Going beyond T2′ by ruling out fractions of an electron

Example 1: SiN⁻ at 3.90 Å (singlet), in cc-pVDZ

SiN⁻, with its nuclei 3.90 Å apart along z. We keep 10 electrons in 26 localized RHF/cc-pVDZ orbitals, and freeze 12 core electrons. They are 5 filled, 3 empty valence and 18 outer.

H is the Hamiltonian in these orbitals, defined by its integrals rounded to doubles, and E₀ is its lowest singlet energy, in this finite basis and not the continuum. Energies are in millihartree, measured from the Hartree–Fock energy, rounded to −342.75909 hartree. Hartree–Fock means the solution that our iterations reach, which need not be the lowest. Bounds are proved, rounding errors included, and other numbers are only computed. The bounds are rounded outwards, and the windows between them come from the printed numbers, as do percentages. A solve can stop short of its optimum, usually by under 0.1 millihartree, so two solves of the same program can differ slightly.

A lower bound L comes from a semidefinite program that writes H − L as a sum of squares, plus terms that vanish at this electron number and spin. The P, Q and G conditions supply the squares O†O in which O is a sum of terms a_p a_q (P), of terms a†_p a†_q (Q), or of terms a†_p a_q and a constant (G). The T2′ condition supplies (C + u)†(C + u) + (C + v)(C + v)†, whose three-body parts cancel. Here C is a sum of cubic terms a†_p a_q a_r, and u and v are sums of single annihilators. We use the doublet part of T2′, in which C has spin ½ and is a sum of terms E_pq a_r, where E_pq = a†_p↑ a_q↑ + a†_p↓ a_q↓. The dual program minimizes the energy over one- and two-electron density matrices that give the vanishing terms a zero mean and no allowed square a negative one. No real state need have these relaxed density matrices.

An upper bound comes from a trial state, for which we try two or more choices of orbitals and starting point, suggested by a rough solve with T2′, and keep the most promising. Apart from the bound, we compute the state's second-order perturbation correction, from a random sample of its terms if there are too many to sum. After the rough solve, each solve starts near the trial state's density matrices or from an earlier solution, so a relaxed value that hardly affects the lower bound can stay too close to the trial state's.

A selected-CI trial state of about 1 million determinants in atom-centred orbitals gives E₀ ≤ −665.7, and second-order perturbation theory would lower its energy by 0.41. P, Q and G give E₀ ≥ −748.6, so the window between the bounds is 82.9 wide. Adding T2′ gives E₀ ≥ −681.9, a window of 16.2. The rest of T2′, and the T1 condition, whose C is a sum of terms a_p a_q a_r, would together add 0.2.

To see what the relaxed density matrices of T2′ still get wrong, we recombine the orbitals into orthonormal ones that each lie on one atom. An arrow gives the neighbour that a hybrid points to. Outer orbitals lie beyond the valence shells.
number | orbital | occupation in the trial state | relaxed
1 | s(Si) | 1.93 | 1.91
2 | p(Si→N) | 0.95 | 0.88
3 | p(N→Si) | 1.03 | 1.09
4 | px(Si) | 0.98 | 0.93
5 | px(N) | 0.99 | 1.05
6 | py(Si) | 0.98 | 0.93
7 | py(N) | 0.99 | 1.05
8 | s(N) | 1.97 | 1.97
9–17 | outer(Si) | 0.12 | 0.12
18–26 | outer(N) | 0.07 | 0.07

The number N_A of electrons in any set A of these orbitals has integer eigenvalues, so (N_A − k)(N_A − k − 1) ≥ 0 for every integer k. If N_A has the mean k + f, with 0 ≤ f < 1, this says that its variance is at least f(1 − f). That is a condition on the two-electron density matrix, but P, Q, G and T2′ don't always imply it. Where it fails, we let X be the sum of the most violated of these operators, and bound H − μX, which lies below H for μ ≥ 0. The bound is concave in μ, and its slope is minus the relaxed mean of X. So the first slope limits the gain, and the best μ is where that mean changes sign. We round the largest possible gains up.

Each of up to four rounds tests one or more sets that hold all the orbitals of an atom or a fragment. Later rounds skip those that were far from violated, but always keep the tightest. Each round also runs a local search over all sets from 300 random starts, but we list and use the set that this finds only if it is violated by at least 0.01, and by 15% more than the others. We start at the μ whose largest possible gain is about 45% of the distance from the bound to the trial energy with its second-order correction, and choose up to five more from the results so far and the distance that is left.

Round 1.
set | mean and variance in the trial state | relaxed | relaxed variance − f(1 − f)
A1 = {1, 2, 4, 6, 9–17}, on Si | 4.958, 0.089 | 4.762, 0.060 | 0.060 − 0.762·0.238 = −0.121
Take X = (N_A1 − 4)(N_A1 − 5), whose relaxed mean is −0.121.
μ | largest possible gain | E₀ ≥ | gain | relaxed mean of N_A1 | of X
58 | 7.1 | −677.0 | 4.9 | 4.86 | −0.037
92 | 11.2 | −676.9 | 5.0 | 4.91 | 0.025
74 | 9.0 | −676.7 | 5.2 | 4.89 | −0.001
We keep μ = 74, which leaves a window of 11.0.

Round 2, keeping what we have subtracted so far.
set | mean and variance in the trial state | relaxed | relaxed variance − f(1 − f)
A1 | 4.958, 0.089 | 4.890, 0.097 | 0.097 − 0.890·0.110 = −0.001
A2 = {1, 2, 4, 6, 9, 13–17}, found by a search | 4.907, 0.100 | 4.835, 0.099 | 0.099 − 0.835·0.165 = −0.039
Take X = (N_A2 − 4)(N_A2 − 5), whose relaxed mean is −0.039.
μ | largest possible gain | E₀ ≥ | gain | relaxed mean of N_A2 | of X
120 | 4.7 | −715.0 | −38.3 | 3.16 | 6.962
110 | 4.3 | −688.2 | −11.5 | 4.62 | 1.031
95 | 3.8 | −680.3 | −3.6 | 4.82 | 0.267
71 | 2.8 | −676.9 | −0.2 | 4.85 | 0.066
43 | 1.7 | −676.0 | 0.7 | 4.86 | 0.012
24 | 1.0 | −676.0 | 0.7 | 4.85 | −0.012
We keep μ = 43, which leaves a window of 10.3.

Round 3, keeping what we have subtracted so far.
set | mean and variance in the trial state | relaxed | relaxed variance − f(1 − f)
A1 | 4.958, 0.089 | 4.919, 0.109 | 0.109 − 0.919·0.081 = 0.035
Too little violation is left in these sets to be worth another round.

So the best try gives −676.0 ≤ E₀ ≤ −665.7, and these inequalities have closed 36% of the window that T2′ left.

Example 2: the nitronium ion with its N–O3 bond stretched to 2.30 Å, in def2-SVP

The definitions and methods carry over from above, with every symbol now referring to this example.

The nitronium ion (NO₂⁺, SMILES O=[N+]=O, with its heavy atoms numbered from the left), with its N–O3 bond stretched from 1.09 to 2.30 Å. Its nuclei are fixed at these points, in Å:
O1 0 0 1.511
N 0 0 0.421
O3 0 0 −1.879
We keep 16 electrons in 39 localized RHF/def2-SVP orbitals, and freeze 6 core electrons. They are 8 filled, 4 empty valence and 27 outer.

Energies are in millihartree, measured from the Hartree–Fock energy, rounded to −203.37582 hartree.

A selected-CI trial state of about 1 million determinants in localized orbitals gives E₀ ≤ −519.7, and second-order perturbation theory would lower its energy by 7.1. P, Q and G give E₀ ≥ −720.0, so the window between the bounds is 200.3 wide. Adding T2′ gives E₀ ≥ −552.5, a window of 32.8. The rest of T2′, and the T1 condition, whose C is a sum of terms a_p a_q a_r, would together add 1.8.

To see what the relaxed density matrices of T2′ still get wrong, we recombine the orbitals into orthonormal ones that each lie on one atom.
number | orbital | occupation in the trial state | relaxed
1 | sp(O1) | 1.97 | 1.96
2 | sp(O1→N) | 1.13 | 1.13
3 | sp(N→O1) | 0.88 | 0.87
4 | px(O1) | 1.25 | 1.27
5 | px(N) | 0.76 | 0.84
6 | py(O1) | 1.24 | 1.27
7 | py(N) | 0.76 | 0.84
8 | sp(N) | 1.95 | 1.91
9 | s(O3) | 1.98 | 1.98
10 | px(O3) | 1.97 | 1.44
11 | py(O3) | 0.99 | 1.47
12 | pz(O3) | 1.00 | 0.86
13–21 | outer(O1) | 0.04 | 0.05
22–30 | outer(N) | 0.03 | 0.04
31–39 | outer(O3) | 0.05 | 0.06

Round 1.
set | mean and variance in the trial state | relaxed | relaxed variance − f(1 − f)
A1 = {9–12, 31–39}, on O3 | 5.994, 0.026 | 5.808, 0.035 | 0.035 − 0.808·0.192 = −0.120
A2 = {1, 2, 4, 6, 13–21}, on O1 | 5.635, 0.838 | 5.687, 0.795 | 0.795 − 0.687·0.313 = 0.580
A3 = {3, 5, 7, 8, 22–30}, on N | 4.371, 0.851 | 4.506, 0.814 | 0.814 − 0.506·0.494 = 0.564
Take X = (N_A1 − 5)(N_A1 − 6), whose relaxed mean is −0.120.
μ | largest possible gain | E₀ ≥ | gain | relaxed mean of N_A1 | of X
96 | 11.6 | −545.3 | 7.2 | 5.93 | −0.016
120 | 14.4 | −545.3 | 7.2 | 5.96 | 0.021
We keep μ = 96, which leaves a window of 25.6.

Round 2, keeping what we have subtracted so far.
set | mean and variance in the trial state | relaxed | relaxed variance − f(1 − f)
A1 | 5.994, 0.026 | 5.926, 0.053 | 0.053 − 0.926·0.074 = −0.016
A4 = {8–12, 22, 25, 28, 31–39}, found by a search | 7.953, 0.076 | 7.841, 0.105 | 0.105 − 0.841·0.159 = −0.029
Take X = (N_A4 − 7)(N_A4 − 8), whose relaxed mean is −0.029.
μ | largest possible gain | E₀ ≥ | gain | relaxed mean of N_A4 | of X
290 | 8.5 | −2495.6 | −1950.3 | 2.38 | 27.847
220 | 6.4 | −1055.8 | −510.5 | 4.05 | 13.045
180 | 5.3 | −619.8 | −74.5 | 5.91 | 5.760
160 | 4.7 | −565.3 | −20.0 | 7.54 | 1.013
140 | 4.1 | −553.8 | −8.5 | 7.80 | 0.313
100 | 2.9 | −547.5 | −2.2 | 7.88 | 0.083
No try gains enough to keep, so we stop.
The best μ is smaller than any of these, and could gain at most 2.9.

So the best try gives −545.3 ≤ E₀ ≤ −519.7, and these inequalities have closed 22% of the window that T2′ left.

Example 3: the nitronium ion with its O1–N and N–O3 bonds stretched to 2.65 Å, in 6-31G

The definitions and methods carry over from above, with every symbol now referring to this example.

The nitronium ion (NO₂⁺, SMILES O=[N+]=O, with its heavy atoms numbered from the left), with its O1–N and N–O3 bonds stretched from 1.09 to 2.65 Å. Its nuclei are fixed at these points, in Å:
O1 0 0 2.65
N 0 0 0
O3 0 0 −2.65
We keep 16 electrons in 24 localized RHF/6-31G orbitals, and freeze 6 core electrons. They are 8 filled, 4 empty valence and 12 outer.

Energies are in millihartree, measured from the Hartree–Fock energy, rounded to −203.04772 hartree.

A selected-CI trial state of about 1 million determinants in localized orbitals gives E₀ ≤ −599.4, and second-order perturbation theory would lower its energy by 1.3. P, Q and G give E₀ ≥ −781.2, so the window between the bounds is 181.8 wide. Adding T2′ gives E₀ ≥ −703.7, a window of 104.3. The rest of T2′, and the T1 condition, whose C is a sum of terms a_p a_q a_r, would together add 2.5.

To see what the relaxed density matrices of T2′ still get wrong, we recombine the orbitals into orthonormal ones that each lie on one atom.
number | orbital | occupation in the trial state | relaxed
1 | s(O1) | 1.99 | 1.99
2 | px(O1) | 1.00 | 1.17
3 | py(O1) | 1.00 | 1.17
4 | s(N) | 1.97 | 1.97
5 | pz(N) | 0.79 | 0.93
6 | s(O3) | 1.99 | 1.99
7 | px(O3) | 1.00 | 1.16
8 | py(O3) | 1.98 | 1.16
9 | pz(O1) | 1.22 | 1.23
10 | px(N) | 0.97 | 0.95
11 | py(N) | 0.98 | 0.95
12 | pz(O3) | 0.98 | 1.23
13–16 | outer(O1) | 0.06 | 0.04
17–20 | outer(N) | 0.04 | 0.04
21–24 | outer(O3) | 0.04 | 0.04

Round 1.
set | mean and variance in the trial state | relaxed | relaxed variance − f(1 − f)
A1 = {1–3, 9, 13–16}, on O1 | 5.270, 0.221 | 5.587, 0.040 | 0.040 − 0.587·0.413 = −0.202
A2 = {4, 5, 10, 11, 17–20}, on N | 4.747, 0.239 | 4.826, 0.080 | 0.080 − 0.826·0.174 = −0.064
A3 = {6–8, 12, 21–24}, on O3 | 5.984, 0.026 | 5.587, 0.041 | 0.041 − 0.587·0.413 = −0.201
Take X = (N_A1 − 5)(N_A1 − 6) + (N_A3 − 5)(N_A3 − 6), whose relaxed mean is −0.403.
μ | largest possible gain | E₀ ≥ | gain | relaxed mean of N_A1, N_A3 | of X
110 | 44.4 | −666.2 | 37.5 | 5.64, 5.64 | −0.219
220 | 88.7 | −758.3 | −54.6 | 5.87, 5.87 | 3.183
190 | 76.6 | −688.9 | 14.8 | 5.76, 5.76 | 1.518
170 | 68.6 | −668.6 | 35.1 | 5.71, 5.71 | 0.581
150 | 60.5 | −662.4 | 41.3 | 5.68, 5.68 | 0.104
130 | 52.4 | −662.8 | 40.9 | 5.66, 5.66 | −0.107
We keep μ = 150, which leaves a window of 63.0.

Round 2 still finds a violation, but its first solve doesn't converge, so we stop.

So the best try gives −662.4 ≤ E₀ ≤ −599.4, and these inequalities have closed 40% of the window that T2′ left.

Example 4: ArF⁺ at 3.25 Å (singlet), in cc-pVDZ

The definitions and methods carry over from above, with every symbol now referring to this example.

ArF⁺, with its nuclei 3.25 Å apart along z. We keep 14 electrons in 26 localized RHF/cc-pVDZ orbitals, and freeze 12 core electrons. They are 7 filled, 1 empty valence and 18 outer.

Energies are in millihartree, measured from the Hartree–Fock energy, rounded to −625.46086 hartree.

A selected-CI trial state of about 1 million determinants in localized orbitals gives E₀ ≤ −460.7, and second-order perturbation theory would lower its energy by 0.32. P, Q and G give E₀ ≥ −609.4, so the window between the bounds is 148.7 wide. Adding T2′ gives E₀ ≥ −504.2, a window of 43.5. The rest of T2′, and the T1 condition, whose C is a sum of terms a_p a_q a_r, would together add 8.2.

To see what the relaxed density matrices of T2′ still get wrong, we recombine the orbitals into orthonormal ones that each lie on one atom. An arrow gives the neighbour that a hybrid points to.
number | orbital | occupation in the trial state | relaxed
1 | s(Ar) | 1.98 | 1.98
2 | px(Ar) | 1.97 | 1.72
3 | py(Ar) | 1.97 | 1.72
4 | p(Ar→F) | 0.99 | 1.73
5 | p(F→Ar) | 1.98 | 1.84
6 | s(F) | 1.99 | 1.99
7 | px(F) | 0.99 | 1.53
8 | py(F) | 1.97 | 1.31
9–17 | outer(Ar) | 0.10 | 0.12
18–26 | outer(F) | 0.07 | 0.06

Round 1.
set | mean and variance in the trial state | relaxed | relaxed variance − f(1 − f)
A1 = {1–4, 9–17}, on Ar | 7.003, 0.004 | 7.266, 0.002 | 0.002 − 0.266·0.734 = −0.193
Take X = (N_A1 − 7)(N_A1 − 8), whose relaxed mean is −0.193.
μ | largest possible gain | E₀ ≥ | gain | relaxed mean of N_A1 | of X
100 | 19.3 | −486.4 | 17.8 | 7.19 | −0.148
200 | 38.6 | −476.5 | 27.7 | 7.05 | −0.043
280 | 54.1 | −474.1 | 30.1 | 7.02 | −0.012
330 | 63.7 | −476.6 | 27.6 | 6.94 | 0.214
320 | 61.8 | −475.1 | 29.1 | 6.99 | 0.119
We keep μ = 280, which leaves a window of 13.4.

Round 2, keeping what we have subtracted so far.
set | mean and variance in the trial state | relaxed | relaxed variance − f(1 − f)
A1 | 7.003, 0.004 | 7.021, 0.009 | 0.009 − 0.021·0.979 = −0.012
A2 = {1–3, 9–11, 13, 14, 16, 17}, found by a search | 5.986, 0.026 | 5.393, 0.191 | 0.191 − 0.393·0.607 = −0.048
Take X = (N_A2 − 5)(N_A2 − 6), whose relaxed mean is −0.048.
μ | largest possible gain | E₀ ≥ | gain | relaxed mean of N_A2 | of X
120 | 5.8 | −577.4 | −103.3 | 4.13 | 2.221
72 | 3.5 | −489.5 | −15.4 | 5.07 | 0.765
49 | 2.4 | −479.7 | −5.6 | 5.41 | 0.242
22 | 1.1 | −475.3 | −1.2 | 5.41 | 0.115
8.5 | 0.5 | −474.1 | 0.0 | 5.40 | 0.050
4.5 | 0.3 | −474.0 | 0.1 | 5.39 | −0.001
No try gains enough to keep, so we stop.

So the best try gives −474.0 ≤ E₀ ≤ −460.7, and these inequalities have closed 69% of the window that T2′ left.

Example 5: the thiocyanate ion with its N–C bond stretched to 2.75 Å, in 6-31G

The definitions and methods carry over from above, with every symbol now referring to this example.

The thiocyanate ion (CNS⁻, SMILES N#C[S-]), with its N–C bond stretched from 1.16 to 2.75 Å. Its nuclei are fixed at these points, in Å:
N 0 0 2.98
C 0 0 0.23
S 0 0 −1.39
We keep 16 electrons in 24 localized RHF/6-31G orbitals, and freeze 14 core electrons. They are 8 filled, 4 empty valence and 12 outer.

Energies are in millihartree, measured from the Hartree–Fock energy, rounded to −489.41783 hartree.

A selected-CI trial state of about 1 million determinants in localized orbitals gives E₀ ≤ −303.3, and second-order perturbation theory would lower its energy by 4.5. P, Q and G give E₀ ≥ −445.4, so the window between the bounds is 142.1 wide. Adding T2′ gives E₀ ≥ −350.0, a window of 46.7. The rest of T2′, and the T1 condition, whose C is a sum of terms a_p a_q a_r, would together add 3.5.

To see what the relaxed density matrices of T2′ still get wrong, we recombine the orbitals into orthonormal ones that each lie on one atom. An arrow gives the neighbour that a hybrid points to.
number | orbital | occupation in the trial state | relaxed
1 | s(N) | 1.97 | 1.98
2 | px(N) | 1.39 | 1.27
3 | py(N) | 1.41 | 1.27
4 | sp(C) | 1.59 | 1.51
5 | sp(C→S) | 0.96 | 0.95
6 | sp(S→C) | 0.98 | 1.00
7 | px(C) | 0.90 | 0.93
8 | px(S) | 1.65 | 1.62
9 | py(C) | 0.89 | 0.93
10 | py(S) | 1.64 | 1.62
11 | s(S) | 1.97 | 1.96
12 | pz(N) | 0.51 | 0.82
13–16 | outer(N) | 0.05 | 0.06
17–20 | outer(C) | 0.03 | 0.04
21–24 | outer(S) | 0.04 | 0.06

Round 1.
set | mean and variance in the trial state | relaxed | relaxed variance − f(1 − f)
A1 = {1–3, 12–16}, on N | 5.333, 0.249 | 5.390, 0.079 | 0.079 − 0.390·0.610 = −0.159
A2 = {4, 5, 7, 9, 17–20}, on C | 4.385, 0.807 | 4.355, 0.665 | 0.665 − 0.355·0.645 = 0.436
A3 = {6, 8, 10, 11, 21–24}, on S | 6.281, 0.712 | 6.255, 0.627 | 0.627 − 0.255·0.745 = 0.437
Take X = (N_A1 − 5)(N_A1 − 6), whose relaxed mean is −0.159.
μ | largest possible gain | E₀ ≥ | gain | relaxed mean of N_A1 | of X
120 | 19.1 | −337.8 | 12.2 | 5.26 | 0.000
130 | 20.7 | −337.9 | 12.1 | 5.24 | 0.033
We keep μ = 120, which leaves a window of 34.5.

Round 2, keeping what we have subtracted so far.
set | mean and variance in the trial state | relaxed | relaxed variance − f(1 − f)
A1 | 5.333, 0.249 | 5.263, 0.193 | 0.193 − 0.263·0.737 = −0.001
A4 = {9, 10, 19, 23}, found by a search | 2.550, 0.265 | 2.643, 0.185 | 0.185 − 0.643·0.357 = −0.045
Take X = (N_A4 − 2)(N_A4 − 3), whose relaxed mean is −0.045.
μ | largest possible gain | E₀ ≥ | gain | relaxed mean of N_A4 | of X
300 | 13.5 | −5830.5 | −5492.7 | 7.99 | 29.950
120 | 5.4 | −538.6 | −200.8 | 5.54 | 20.061
110 | 5.0 | −424.8 | −87.0 | 2.11 | 5.613
94 | 4.3 | −371.2 | −33.4 | 2.58 | 1.982
75 | 3.4 | −347.9 | −10.1 | 2.67 | 0.694
57 | 2.6 | −340.3 | −2.5 | 2.66 | 0.236
No try gains enough to keep, so we stop.
The best μ is smaller than any of these, and could gain at most 2.6.

So the best try gives −337.8 ≤ E₀ ≤ −303.3, and these inequalities have closed 26% of the window that T2′ left.

Example 6: CoH(NH₂)⁻ with its Co–N bond stretched to 3.60 Å (singlet), in the valence orbitals of 6-31G

The definitions and methods carry over from above, with every symbol now referring to this example.

CoH(NH₂)⁻, linear at the metal, with its Co–N bond stretched from 1.86 to 3.60 Å. Its nuclei are fixed at these points, in Å:
Co 0 0 −0.865
H2 0 0 −2.415
N 0 0 2.735
H4 0 0.836 3.32
H5 0 −0.836 3.32
We keep 18 electrons in 13 localized RHF/6-31G valence orbitals, freeze 20 core electrons and leave out everything beyond the span of the intrinsic atomic orbitals (built on a minimal ANO-RCC basis, with no 4p shell on Co). They are 9 filled and 4 empty valence.

Energies are in millihartree, measured from the Hartree–Fock energy, rounded to −1437.04978 hartree.

A selected-CI trial state of about 20,000 determinants in localized orbitals gives E₀ ≤ −101.9, and second-order perturbation theory would lower its energy by less than 0.01. P, Q and G give E₀ ≥ −144.9, so the window between the bounds is 43.0 wide. Adding T2′ gives E₀ ≥ −115.3, a window of 13.4. The rest of T2′, and the T1 condition, whose C is a sum of terms a_p a_q a_r, would together add 4.4.

To see what the relaxed density matrices of T2′ still get wrong, we recombine the orbitals into orthonormal ones that each lie on one atom. An arrow gives the neighbour that a hybrid points to.
number | orbital | occupation in the trial state | relaxed
1 | dx²−y²(Co) | 1.58 | 1.54
2 | dyz(Co) | 1.73 | 1.73
3 | dxz(Co) | 1.73 | 1.73
4 | sd(Co) | 1.91 | 1.77
5 | sd(Co→H2) | 0.73 | 0.83
6 | s(H2) | 1.40 | 1.42
7 | sp(N) | 1.93 | 1.95
8 | px(N) | 2.00 | 1.81
9 | sp(N→H4) | 1.11 | 1.13
10 | s(H4) | 0.89 | 0.88
11 | sp(N→H5) | 1.11 | 1.13
12 | s(H5) | 0.89 | 0.88
13 | dxy(Co) | 0.99 | 1.20

Round 1.
set | mean and variance in the trial state | relaxed | relaxed variance − f(1 − f)
A1 = {1–6, 13}, on Co and H2 | 10.071, 0.067 | 10.228, 0.065 | 0.065 − 0.228·0.772 = −0.111
A2 = {1–5, 13}, on Co | 8.671, 0.366 | 8.804, 0.353 | 0.353 − 0.804·0.196 = 0.195
A3 = {7–9, 11}, on N | 6.146, 0.779 | 6.017, 0.807 | 0.807 − 0.017·0.983 = 0.790
Take X = (N_A1 − 10)(N_A1 − 11), whose relaxed mean is −0.111.
μ | largest possible gain | E₀ ≥ | gain | relaxed mean of N_A1 | of X
54 | 6.0 | −111.0 | 4.3 | 10.15 | −0.045
100 | 11.1 | −109.7 | 5.6 | 10.10 | −0.012
120 | 13.4 | −109.5 | 5.8 | 10.09 | −0.006
140 | 15.6 | −109.5 | 5.8 | 10.08 | 0.002
We keep μ = 120, which leaves a window of 7.6.

Round 2, keeping what we have subtracted so far.
set | mean and variance in the trial state | relaxed | relaxed variance − f(1 − f)
A1 | 10.071, 0.067 | 10.091, 0.077 | 0.077 − 0.091·0.909 = −0.006
A2 | 8.671, 0.366 | 8.677, 0.367 | 0.367 − 0.677·0.323 = 0.148
Too little violation is left in these sets to be worth another round.

So the best try gives −109.5 ≤ E₀ ≤ −101.9, and these inequalities have closed 43% of the window that T2′ left.